Cutting a 16-site piece of the square lattice into fragments: lower bounds in the Hubbard model

The sites, with one orbital each, lie on a square grid:

 1   2       3   4
 5   6   7   8   9
10      11  12
13  14  15  16

The 20 nearest-neighbour bonds are 1–2, 3–4, 5–6–7–8–9, 11–12, 13–14–15–16, 1–5, 2–6, 3–8, 4–9, 5–10, 7–11, 8–12, 10–13, 11–15 and 12–16. The Hamiltonian is H = −t Σ hᵢⱼ + U Σ nᵢ↑nᵢ↓, where hᵢⱼ = Σσ (c†ᵢσ cⱼσ + h.c.) hops along a bond. Here t = 1 and U = 8, so energies are in units of t.

We bound E₀, the lowest energy of this finite lattice model with 16 electrons, using interacting pieces of at most six sites.

Bounds are rounded outwards (lower ones down, upper ones up, after a tiny safety margin that can shift even round values). Gaps and percentages come from the printed numbers.

From above, the best determinant found, which breaks spin symmetry with |n↑ − n↓| up to 0.94, gives −4.816 and a matrix-product state of bond dimension 200 gives E₀ ≤ −6.005, with a hopping energy of −11.1. For a lower bound, put xᵢ = nᵢ − 1 and qᵢ = xᵢ²/2. Since Σxᵢ = 0, the on-site terms equal 8Σqᵢ. If H is cut into pieces, E₀ is at least the sum of their lowest eigenvalues, each taken over all electron numbers N and spins S (Anderson's bound).

Start with the bonds. Each term is shared equally among those of the 20 pieces that contain it. Like pieces share a row.

piece | how many | N, S | energy ≥
−h₁₂ + 4(q₁ + q₂) | 5 | 2, 0 | −0.8285
−h₁₅ + 4q₁ + (8/3)q₅ | 6 | 2, 0 | −0.9368
−h₃₈ + 4q₃ + 2q₈ | 2 | 2, 0 | −1.0001
−h₅₆ + (8/3)(q₅ + q₆) | 5 | 2, 0 | −1.0704
−h₇₈ + (8/3)q₇ + 2q₈ | 2 | 2, 0 | −1.1488

So E₀ ≥ −5×0.8285 − 6×0.9368 − 2×1.0001 − 5×1.0704 − 2×1.1488 = −19.4131. The pieces' ground states disagree: ⟨q₁₂⟩ is 0.090 in {12, 16} but 0.124 in {8, 12} (the symmetry-averaged trial state has 0.044). Moving a little of a term to the piece where it contributes the higher energy raises the sum.

The next table tunes the shares, then adds a free-electron piece that spans the whole graph (its minimum is −Σ|one-electron levels|), and then lets overlapping pieces trade terms Sᵢ·Sⱼ, xᵢxⱼ and longer hops that cancel in the sum. A linking piece is a bond that those rings miss, with its neighbours if that makes at most six.

pieces | how many | sites in each | equal | tuned | free piece | trades | gap/hopping energy | seconds
bonds | 20 | 2 | −19.42 | −19.23 | −15.35 | −15.35 | 84% | 1.5
stars (a site and its neighbours) | 16 | 3–5 | −10.52 | −8.09 | −8.09 | −7.91 | 17% | 3.4
connected triples | 33 | 3 | −12.13 | −10.19 | −10.19 | −10.15 | 37% | 5.9
squares with linking pieces | 9 | 4–6 | −9.35 | −7.71 | −7.71 | −7.51 | 14% | 9.1
connected sets of four | 53 | 4 | −11.62 | −7.67 | −7.67 | −7.28 | 11% | 57
fused squares (joined in pairs where they share a bond) with linking pieces | 8 | 4–6 | −8.67 | −7.20 | −7.20 | −7.03 | 9.2% | 10

For the fused squares with linking pieces, the three steps remove 55%, 0% and 6% of the equal shares' gap. The connected sets of four end above the squares with linking pieces, although the latter have up to six sites.

Here is a whole certificate on the fused squares with linking pieces, with the shares from the column “tuned” rounded. A piece's slack is its mean in the trial state less its bound.

piece | copies | N, S | energy ≥ | slack
−h₁₂ − 0.5h₁₅ − 0.55h₂₆ − 0.1h₅₆ + 7.3q₁ + 7.35q₂ − 0.15q₅ − 0.05q₆ | 1 | 4, 0 | −0.840 | 0.073
−0.5h₁₅ − 0.45h₅₆ − 0.9h₅,₁₀ − 0.35h₁₀,₁₃ + 0.7q₁ + 8.05q₅ + 0.25(q₆ + q₁₃) + 5.55q₁₀ | 1 | 5, 1/2 | −0.749 | 0.123
−0.45(h₂₆ + h₅₆ + h₇,₁₁) − h₆₇ − 0.5h₇₈ + 0.65q₂ + 0.15q₅ + 7.8q₆ + 7.05q₇ + 0.45q₈ + 0.4q₁₁ | 1 | 6, 0 | −0.986 | 0.227
−(h₃₄ + h₃₈ + h₄₉ + h₈₉) + 8(q₃ + q₄ + q₉) + 2.9q₈ | 1 | 4, 0 | −1.541 | 0.216
−0.1h₅,₁₀ − 0.35h₁₀,₁₃ − 0.25h₁₃,₁₄ − 0.05q₅ + 2.1q₁₀ + 3.8q₁₃ + 0.35q₁₄ | 1 | 3, 1/2 or 5, 1/2 | −0.246 | 0.035
−0.5(h₇₈ + h₁₁,₁₅ + h₁₅,₁₆) − 0.55h₇,₁₁ − (h₈,₁₂ + h₁₁,₁₂ + h₁₂,₁₆) + 0.95q₇ + 4.65q₈ + 7.1q₁₁ + 8q₁₂ + 0.1q₁₅ + 7.2q₁₆ | 1 | 6, 0 | −1.773 | 0.374
−0.3h₁₀,₁₃ − 0.45h₁₃,₁₄ − 0.15h₁₄,₁₅ + 0.35q₁₀ + 3.95q₁₃ + 2.25q₁₄ − 0.05q₁₅ | 1 | 4, 0 | −0.375 | 0.051
−0.5(h₁₁,₁₅ + h₁₅,₁₆) − 0.3h₁₃,₁₄ − 0.85h₁₄,₁₅ + 0.5q₁₁ + 5.4q₁₄ + 7.95q₁₅ + 0.8q₁₆ | 1 | 5, 1/2 | −0.716 | 0.120

So E₀ ≥ −0.840 − 0.749 − 0.986 − 1.541 − 0.246 − 1.773 − 0.375 − 0.716 = −7.226. The slacks add up to 1.219, which is this certificate's gap up to rounding, and 31% of that lies in the piece on {7, 8, 11, 12, 15, 16}. The best entry in the table of all the cuts gives −7.03 ≤ E₀ ≤ −6.005.